Moment hierarchy for the mixed-spin (2, 1/2) Heisenberg model on the bond-decorated lonsdaleite lattice, J = (1, −0.6)

Spins 2 (A sites) and 1/2 (B and C sites) sit on the infinite lonsdaleite lattice with an extra site on every bond. Its 3D cell has twelve sites (A1 to A4, B1 to B6, C1, C2), and B3(0,1,0) is B3 shifted by (0,1,0) cells. Each cell's 16 bonds form two symmetry classes:
class 1, J₁ = 1: A1–B1, A1–B2, A1–B3(0,1,0), A2–B1, A2–B2(1,0,0), A2–B3, A3–B4, A3–B5(−1,0,0), A3–B6, A4–B4, A4–B5, A4–B6(0,−1,0) (making sheets)
class 2, J₂ = −0.6: A1–C1, A2–C2, A3–C1, A4–C2(0,0,1) (making three-site paths)
H = Σ J Sᵢ·Sⱼ counts each bond once, with ħ = 1. Bound the ground-state energy per site, e.

Bounds and proved ranges are rounded outwards (lower ends down, upper ends up). Gaps and percentages come from the printed numbers.

Let c₁, c₂ be the means of ⟨S·S⟩ over each class. Then e = c₁ − 0.2 c₂. Squares give a first bound. Their four-spin terms cancel by S×S = iS, and an unbonded pair is given its extreme S·S.
Let S be B1's spin, and L₁ the sum over A1, A2. For U = −5S − 0.5 L₁ + iS×L₁ and V = 2.5 + S·L₁,
  0 ≤ U†·U + V² = 25 + 18S·L₁ + L₁².
On average S·L₁ = 2c₁ and L₁² ≤ 20, so 36c₁ ≥ −45.
Multiplying by 1/36 gives e ≥ −1.25 + R, with the remainder R = −0.2 c₂. Since c₂ ≤ 1, R ≥ −0.2. So e ≥ −1.4500.

Any state bounds e from above. These repeat a unit along the given cell vectors, perhaps with commuting or disjoint gates on top, so that interval arithmetic can evaluate them on the infinite lattice.
optimized unit | repeated by | e ≤
twelve unentangled spins | (1,0,0) (0,1,0) (0,0,1) | −1.2 + 10⁻⁶
twelve spins with 16 commuting gates exp(−iθSᶻSᶻ), one a bond, in local axes | (1,0,0) (0,1,0) (0,0,1) | −1.3872
four 6-site clusters | (1,0,0) (0,1,0) (0,0,2) | −1.3390
two 6-site clusters joined by four 3-site gates | (1,0,0) (0,1,0) (0,0,1) | −1.4091

The matrix ⟨P†Q⟩ over any list of operators is positive semidefinite in every state. A ground state averaged over symmetries keeps its energy, so entries can be equated under translations and 24 point operations, and many vanish or coincide by spin symmetries and time reversal. Optimizing over the remaining entries, or moments, is a semidefinite program, whose dual certificate is verified in interval arithmetic. Lists are centred on A1, B1 and C1, with 1 included, and reach is the sum of an operator's sites' distances from the centre, in bonds. For example, with A1, B1, C1 as sites 0 to 2, the matrix's real part, summed over components, includes
P \ Q | S₀ | S₁ | S₂ | iS₀×S₁ | iS₀×S₂
S₀ | 6 | c₁ | c₂ | −c₁ | −c₂
S₁ | c₁ | 3/4 | ⟨S₁·S₂⟩ | c₁ | 0
S₂ | c₂ | ⟨S₁·S₂⟩ | 3/4 | 0 | c₂
iS₀×S₁ | −c₁ | c₁ | 0 | 3 − (1/2)c₁ | 6⟨S₁·S₂⟩ − Re⟨(S₀·S₁)(S₀·S₂)⟩
iS₀×S₂ | −c₂ | 0 | c₂ | 6⟨S₁·S₂⟩ − Re⟨(S₀·S₁)(S₀·S₂)⟩ | 3 − (1/2)c₂

rung | operators added (how many at each centre) | moments | e ≥ | relative gap to −1.4091 | uncertified c₁, c₂ | seconds
1 | Sᵢ to reach 1 (5+3+3) | 6 | −2.5456 | 81% | −2.121, 2.121 | <0.1
2 | Sᵢ to reach 6 (94+99+99) | 237 | −2.5456 | 81% | −2.121, 2.121 | 0.3
3 | Sᵢ·Sⱼ on bonds to reach 9 (68+50+50) | 404 | −1.5562 | 10% | −1.356, 1.000 | 0.7
4 | Sᵢ×Sⱼ on bonds to reach 7 (32+32+32) | 574 | −1.4568 | 3.4% | −1.264, 0.965 | 1
5 | rank-2 SᵢSⱼ on bonds to reach 7 (32+32+32) | 574 | −1.4568 | 3.4% | −1.264, 0.965 | 1
6 | products of spins two steps apart to reach 2 (30+21+21) | 846 | −1.4222 | 0.93% | −1.231, 0.955 | 2
7 | three-spin products to reach 3 (40+28+28) | 1377 | −1.4170 | 0.56% | −1.226, 0.953 | 4
8 | Sᵢ×Sⱼ on bonds to reach 9 (68+50+50); rank-2 SᵢSⱼ on bonds to reach 9 (68+50+50); products of spins two steps apart to reach 8 (246+219+219); three-spin products to reach 6 (88+76+76) | 4475 | −1.4155 | 0.45% | −1.225, 0.952 | 52
Rank 2 is the symmetric traceless part of the tensor product, and pairs two steps apart get all three products. Three-spin products live on connected triples, as Sᵢ(Sⱼ·Sₖ) and Sᵢ·(Sⱼ×Sₖ). The levels of a two-arm star require 2c₁ ≥ −2.5, but rungs 1, 2, 3, 4 and 5 have −4.242, −4.242, −2.712, −2.528 and −2.528. Rung 6 has −2.462.

Starting from rung 7's −1.4170, each group of operators is either dropped or extended by one shell, and the extensions' gains were used to choose rung 8:
operators | e ≥ if dropped | next reach (how many) | moments | e ≥ if extended
Sᵢ | −1.4244 | 7 (158+131+131) | 1755 | −1.4169
Sᵢ·Sⱼ on bonds | −1.4173 | 11 (104+104+104) | 1575 | −1.4170
Sᵢ×Sⱼ on bonds | −1.4286 | 9 (68+50+50) | 1649 | −1.4168
rank-2 SᵢSⱼ on bonds | −1.4170 | 9 (68+50+50) | 1649 | −1.4170
products of spins two steps apart | −1.4191 | 4 (66+57+57) | 1692 | −1.4163
three-spin products | −1.4222 | 5 (40+52+52) | 1614 | −1.4169
Dropping Sᵢ×Sⱼ on bonds costs most, 0.0116 or 147% of that rung's gap. Of the extensions that were run, that of products of spins two steps apart gains most, 0.0007 or 8.9% of that rung's gap. Adding Sᵢ·Sⱼ on bonds gained 0.9894 at first, but only 0.0003 of that is lost by dropping them now.

Rung 8 raises the −1.4500 worked out above to −1.4155, with a separate certificate that isn't printed. So −1.4155 ≤ e ≤ −1.4091, which is 0.2091 to 0.2155 below the unentangled state's −1.2. Quantum Monte Carlo on 1728 sites at temperature 1/20 gives an uncertified −1.4118 ± 0.0003. Minimizing and maximizing a mean under rung 7 and e ≤ −1.4091 bounds it too.
symmetry-averaged mean | rung 8, uncertified | best trial state | proved range
c₁ | −1.225 | −1.219 | −1.230 to −1.213
c₂ | 0.952 | 0.950 | 0.900 to 0.981
S·S on A1–A2 (2 steps) | 3.722 | not run | 3.553 to 3.849
S·S on A1–A3 (2 steps) | 3.483 | not run | 2.742 to 3.778 (valid, but the solve stopped short)
S·S on A1–B3 (3 steps) | −0.806 | not run | −0.911 to −0.689
S·S on A1–B4 (3 steps) | −0.765 | not run | −0.918 to −0.519
S·S on A1–A4 (4 steps) | 3.514 | not run | not run

At other values of J₂, rung 7 and a state with commuting gates, its repeating unit and angles chosen afresh for each row, give these bounds, beside the rung's uncertified means:
J₂ | e ≥ | e ≤ | relative gap | c₁ | c₂ | S·S on A1–A2
−1.2 | −1.6090 | −1.5777 | 2.0% | −1.22 | 0.97 | 3.75
−1 | −1.5447 | −1.5141 | 2.0% | −1.22 | 0.96 | 3.74
−0.8 | −1.4807 | −1.4506 | 2.1% | −1.23 | 0.96 | 3.74
−0.4 | −1.3536 | −1.3239 | 2.2% | −1.23 | 0.95 | 3.73
−0.2 | −1.2909 | −1.2607 | 2.4% | −1.23 | 0.94 | 3.72
0.2 | −1.3039 | −1.2663 | 3.0% | −1.23 | −1.17 | 3.66